²⁹Si in the d5/2–s1/2 shell model with a Gaussian force, spin 5/2

²⁹Si is modelled as six protons and seven neutrons outside an inert ¹⁶O core, in the finite basis of the orbits 0d5/2 and 1s1/2 at ε = 0 and 0.9 MeV. They interact only through the force v exp(−r₁₂²/(0.6 b)²), for oscillator orbitals of length b, with v = −72, −48, 24 and 120 MeV in triplet-even, singlet-even, triplet-odd and singlet-odd states. Bound E, the lowest of the 9 levels with spin I = 5/2.

Bounds are rounded outwards (lower ones down, upper ones up). Gaps come from the printed numbers.

Diagonal elements of the interaction V, in MeV:
d5/2–d5/2, J = 0…5: −1.52, −0.50, −0.29, −0.68, −0.13, −1.63
d5/2–s1/2, J = 2, 3: −0.06, −1.43 (T = 0) and −0.50, 0.17 (T = 1)
s1/2–s1/2, J = 0, 1: −1.35, −2.02
Between J = 0 pairs in d5/2, s1/2, V ≈ [−1.52, −0.53; −0.53, −1.35].

Average over all determinants of protons (d5/2)⁶, neutrons (d5/2)⁶ (s1/2)¹. Pair counts times means of the unrounded V, isospin 0 then 1, are 21·(−1.1536) + 45·(−0.2748) for d5/2–d5/2 and 3·(−0.8602) + 9·(−0.1107) for d5/2–s1/2. With Σε = 0.9, this centroid, taken without regard to spin, is −39.27.

H is the sum over 78 pairs of V + (ε₁ + ε₂)/12, whose lowest eigenvalues, with their (J, T), are at least −2.061 (1, 0), −1.912 (0, 1), −1.813 (3, 0) and −1.635 (5, 0). So E ≥ 78·(−2.061) ≥ −160.76. By Sasaki's bound one pair state holds at most (13 − 1)/2 = 6 pairs, so filling the multiplets gives E ≥ 18·(−2.061) + 18·(−1.912) + 42·(−1.813) ≥ −147.66.

Minimizing ⟨H⟩ over two-body density matrices that obey necessary conditions gives a lower bound. Coupled to good angular momentum, the matrix has 16 entries, with ⟨I²⟩ = 35/4 (which fixes the spin only on average) and ⟨T²⟩ ≥ 3/4. D, Q and G require ⟨O†O⟩ ≥ 0 for O = aa, a†a† and a†a, and T1 and T2 require ⟨O†O + OO†⟩ ≥ 0 for a†a†a† and a†a†a, in blocks labelled by the rank and isospin of O. Where a row's optimum clearly violates a block not yet imposed, one is named.
conditions | blocks, largest size | E ≥ | gap | violated eigenvalue | time
D | 8, 2 | −136.06 | 4396% | G(1, 0): −17 | 20 ms
DQ | 16, 2 | −40.83 | 48% | G(2, 0): −0.034 | 20 ms
DG | 20, 3 | −43.86 | 186% | Q(3, 0): −0.23 | 30 ms
DQG | 28, 3 | −40.81 | 47% | T2(5/2, 1/2): −0.061 | 40 ms
+T1 | 40, 6 | −40.81 | 47% | T2(5/2, 1/2): −0.061 | 70 ms
+T2 | 55, 18 | −40.52 | 34% | – | 0.1 s
From above, diagonalization (23 states, 20 ms) gives −39.78. So −40.52 ≤ E ≤ −39.78 MeV, with the lower bound from the +T2 row, whose own certificate isn't printed. Gaps to that upper bound are shares of 2.19 MeV, the depth of V's lowest eigenvalue.

In the trial state, the DQG certificate's squares make up its gap of 1.03 MeV (Q 95%, G 5%). Of its 12 G blocks, this matters most. Listed, from unrounded values, are the lowest eigenvalue at the DQ optimum, the MeV lost if the block is dropped, its squares' value in the trial state, and the main transitions in its leading square.
block | eigenvalue | loss | value | transitions
(2, 0) | −0.03 | 0.017 | 0.05 | 54% s1/2→d5/2, 46% d5/2→s1/2

The orbits' occupations (uncertified), and the number of pairs in the fullest J = 0 isotriplet:
optimum | d5/2 | s1/2 | pairs
DQ | 9.95 | 3.05 | 3.38
DQG | 9.85 | 3.15 | 3.38
+T1 | 9.85 | 3.15 | 3.38
+T2 | 9.83 | 3.17 | 3.18
diagonalization | 9.58 | 3.42 | 2.75

With ⟨H⟩ ≤ −39.78 added, the last rung proves that the lowest state has, on average, 9.00 to 11.33 nucleons in d5/2 and 1.67 to 4.00 in s1/2. So d5/2 holds at least 0.67 fewer than the 12 of simple filling.